Two unequal rooms joined by two doors

The hard box 0 < x < 14, 0 < y < 8 has a thin hard wall at x = 9, open for 0 < y < 2 and 3 < y < 6. Bound the lowest levels of the continuum −∇².

Bounds, including those on the lowest level's shift, are rounded outwards (lower ones down, upper ones up). Gaps, percentages and the shift come from the printed numbers.

Without the wall, the first levels are 65π²/3136 = 0.2046 and 113π²/3136 = 0.3556. With the doors shut, the first is 145π²/5184 = 0.27606. At energy E, the mode sin qy with q = mπ/8 has κ = √(q² − E), and with unit value at the wall and zero at both ends, its slope drops there by D = κ(coth 9κ + coth 5κ).

Weinstein's method lowers the levels by relaxing ψ = 0 on the wall to the single condition ∫gψ dy = 0. Take g = 7 on (2, 2.25), 4 on (2.25, 2.75), 12 on (2.75, 3), 11 on (6, 6.25) and 2 on (6.25, 8), so that G = ∫g sin qy dy = [7 cos(2q) − 3 cos(9q/4) + 8 cos(11q/4) − 12 cos(3q) + 11 cos(6q) − 9 cos(25q/4) − 2 cos(8q)]/q. At E = 0.259:

m | κ | D | G | G²/D ≤
1 | 0.3237i | −1.409 | 8.669 | −53.33
2 | 0.5982 | 1.199 | 1.108 | 1.03
3 | 1.0625 | 2.125 | 5.396 | 13.71
4 | 1.486 | 2.972 | −7.623 | 19.56
5 | 1.8964 | 3.793 | −4.545 | 5.45
6 | 2.3006 | 4.601 | 0.295 | 0.02
7 | 2.7014 | 5.403 | 1.449 | 0.39
8 | 3.100 | 6.200 | 4.411 | 3.14
9 | 3.4975 | 6.995 | 1.516 | 0.33
10 | 3.894 | 7.788 | −4.338 | 2.42

The later terms add at most 7.25, for a total of at most −0.03. A negative total means that the constraint removes the one level below E, so λ₁ ≥ 0.259. From above, let ψ solve −∇²ψ = Eψ in each room. Across the doors it is piecewise linear, with 0 at the ends and 1 at 1, 2 at 1.5, 5 at 3.5, 6 at 4.5 and 4 at 5.5. Its transform is F = [−sin(q) + 6 sin(3q/2) − 4 sin(2q) − 10 sin(3q) + 9 sin(7q/2) + 3 sin(9q/2) + 6 sin(11q/2) − 8 sin(6q)]/q². At E = 0.262:

m | κ | D | F | F²D ≤
1 | 0.32831i | −1.7603 | 12.8712 | −291.6
2 | 0.5957 | 1.195 | −2.4026 | 6.9
3 | 1.061 | 2.122 | −6.128 | 79.7
4 | 1.485 | 2.970 | 5.367 | 85.6
5 | 1.8956 | 3.791 | 3.460 | 45.4
6 | 2.300 | 4.600 | −1.123 | 5.9
7 | 2.701 | 5.402 | −0.679 | 2.5
8 | 3.0996 | 6.199 | −1.824 | 20.7
9 | 3.497 | 6.994 | −0.229 | 0.4
10 | 3.8935 | 7.787 | 1.123 | 9.9

The later terms add at most 32.9, for a total of at most −1.7. This has the sign of ∫|∇ψ|² − Eψ², so λ₁ ≤ 0.262. With several functions of each kind the sums become matrices, whose negative eigenvalues count the levels. The first row below starts afresh, with a constant g on each piece of wall and a single hat function in each door, and later rows subdivide these, most finely near the wall's tips.

functions g, ψ | λ₁ | λ₂ | λ₃ | λ₄ | λ₁'s gap/shift | time
2, 2 | 0.2556 to 0.2652 | 0.437 to 0.481 | 0.6134 to 0.6190 | 0.7290 to 0.7355 | 60% | 0.2 s
8, 8 | 0.2593 to 0.2610 | 0.4524 to 0.4598 | 0.6152 to 0.6162 | 0.7313 to 0.7324 | 11% | 0.2 s
15, 17 | 0.25989 to 0.26033 | 0.4549 to 0.4568 | 0.6155 to 0.6158 | 0.7317 to 0.7320 | 2.8% | 0.3 s
32, 36 | 0.260078 to 0.260115 | 0.4557 to 0.4559 | 0.6156 to 0.6157 | 0.7318 to 0.7319 | 0.23% | 0.5 s

The shift of λ₁ from the shut room is 0.01594 to 0.01599, and the table divides by the first. That is 22% of what removing the wall would give, with 63% of it open.